Density-matrix conditions for a nine-site piece of the triangular lattice in the attractive Hubbard model

The sites, with one orbital each, lie on a triangular grid:

 1   2
   3   4   5
 6   7   8
   9

The 15 nearest-neighbour bonds are 1–2–3–4–5, 6–7–8, 1–3, 2–4, 3–6, 3–7, 4–7, 4–8, 5–8, 6–9 and 7–9. The Hamiltonian is H = −t Σ hᵢⱼ + U Σ nᵢ↑nᵢ↓, where hᵢⱼ = Σσ (c†ᵢσ cⱼσ + h.c.) hops along a bond. Here t = −1 and U = −2, so energies are in units of |t|.

We bound E₀, the lowest energy of this finite lattice model with 10 electrons and any spin, by minimizing ⟨H⟩ under conditions that every two-electron density matrix obeys. The dual solutions are verified in interval arithmetic.

Bounds are rounded outwards (lower ones down, upper ones up, after a tiny safety margin that can shift even round values). Gaps, gains and their percentages come from the printed numbers.

The one-electron levels are −2 (twice), −1.349, −0.618 (twice), −0.396, 1.618 (twice) and 3.745, so 10 free electrons close a shell below a gap of 0.222. The best determinant found gives E₀ ≤ −19.0210 and a Lanczos vector of spin 0 over 15,876 determinants gives E₀ ≤ −19.6029, a correlation energy of 0.5819.

Averaged over spin rotations and the three permutations of the sites that preserve H, the one- and two-electron density matrices have 582 distinct entries, which fix ⟨H⟩ and are tied by ⟨Σnᵢ⟩ = 10 and ⟨c†c(Σnᵢ − 10)⟩ = 0. Condition D asks for ⟨A†A⟩ ≥ 0 for every combination A of products cc, which gives blocks of 45 singlet and 36 triplet pairs. Alone, it lets all 45 electron pairs take the ground state of two electrons with the one-body terms divided by 9. That energy is at least −2.0848 for a singlet and −0.4445 for a triplet, so E₀ ≥ 45×(−2.0848) = −93.8160. This puts 3.18 electrons in one orbital.

Q does the same for c†c†, and G for c†c less a constant, with 81 charge and 81 spin operators. T1 and T2 ask for ⟨A†A + AA†⟩ ≥ 0 with A made of ccc or of c†cc, in which three-electron terms cancel. Here their terms lie on at most two sites or on one of the 28 connected triples.

conditions | largest block | seconds | E₀ ≥ | gap/correlation energy
DQ | 45 | 0.3 | −59.397 | 6839%
DG | 81 | 0.8 | −19.811 | 36%
DQG | 81 | 0.8 | −19.7831 | 31%
DQG + T1 | 128 | 1.6 | −19.7637 | 28%
DQG + T2 terms within a bond | 99 | 0.9 | −19.7831 | 31%
DQG + T2 terms on any two sites | 225 | 2.1 | −19.7626 | 27%
DQG + T1 + T2 | 393 | 19 | −19.6882 | 15%

The optima found violate the missing conditions by these lowest eigenvalues, for A with a unit vector of coefficients over distinct products of spin orbitals.

optimum | Q (singlet, triplet) | G (charge, spin) | T1 (spin ½, 3/2) | T2 (spin ½, 3/2)
D | −2.2, −2.2 | −13, −13 | −3.1, −3.1 | −13, −13
DQ | imposed | −3.0, −3.0 | −0.49, −0.41 | −3.0, −3.0
DG | −0.036, −0.014 | imposed | −0.022, −0.0024 | −0.028, −0.0095
DQG | imposed | imposed | −0.0090, −0.0035 | −0.014, −0.0090
DQG + T1 | imposed | imposed | imposed | −0.0091, −0.0053

A most violated T2 operator at the DQG optimum has 1%, 72% and 27% of its weight on one, two and three sites. Of the 0.0949 that T1 and T2 gain together, T1 alone brings 20% and T2 within bonds 0%. Taking one block out of DQG lowers its unrounded bound by 39.398 for G's spin block, 0.050 for D's singlets, 0.028 for G's charge block, 0.012 for Q's singlets and 0.002 for Q's triplets, and by under 0.001 for D's triplets. Some of the uncertified optimal moments compare with the symmetry-averaged trial state's as follows.

moment | DQ | DQG | all five | trial state
⟨n₁⟩ | 1.039 | 0.894 | 0.884 | 0.869
⟨n₂⟩ | 1.096 | 1.234 | 1.238 | 1.248
⟨n₃⟩ | 1.198 | 1.205 | 1.211 | 1.217
⟨n₁↑n₁↓⟩ | 3.389 | 0.326 | 0.314 | 0.301
⟨n₂↑n₂↓⟩ | 3.241 | 0.463 | 0.458 | 0.456
⟨n₃↑n₃↓⟩ | 2.971 | 0.437 | 0.426 | 0.419
⟨h₁₂⟩ | −0.058 | −1.116 | −1.120 | −1.141
⟨h₁₃⟩ | −0.119 | −0.689 | −0.691 | −0.681
⟨h₂₃⟩ | −0.084 | −0.959 | −0.968 | −0.978
⟨h₂₄⟩ | −0.190 | −0.684 | −0.682 | −0.667
⟨h₃₄⟩ | −0.144 | −0.694 | −0.707 | −0.715
⟨S₁·S₂⟩ | −0.001 | −0.089 | −0.093 | −0.101
⟨S₁·S₃⟩ | −0.006 | −0.041 | −0.043 | −0.045
⟨S₂·S₃⟩ | −0.003 | −0.067 | −0.071 | −0.076
⟨S₂·S₄⟩ | −0.014 | −0.036 | −0.039 | −0.040
natural occupation 4 | 1.016 | 1.652 | 1.657 | 1.682
natural occupation 5 | 1.016 | 1.652 | 1.657 | 1.682
natural occupation 6 | 1.000 | 0.678 | 0.664 | 0.621
natural occupation 7 | 1.000 | 0.062 | 0.058 | 0.053

As the electron number N varies, the first three rungs give these lower bounds.

N | best determinant | trial spin | E₀ ≤ | DQ | DG | DQG | last gap/correlation energy
6 | −13.170 | 0 | −13.588 | −32.957 | −13.689 | −13.687 | 24%
7 | −14.401 | 1/2 | −14.752 | −44.743 | −15.318 | −15.283 | 151%
8 | −16.113 | 0 | −16.649 | −58.101 | −16.874 | −16.843 | 36%
9 | −17.344 | 1/2 | −17.763 | −72.001 | −18.369 | −18.337 | 137%
10 | −19.0210 | 0 | −19.6029 | −59.397 | −19.811 | −19.7831 | 31%
11 | −20.236 | 1/2 | −20.659 | −48.236 | −21.185 | −21.068 | 97%
12 | −21.975 | 0 | −22.360 | −38.923 | −22.481 | −22.416 | 15%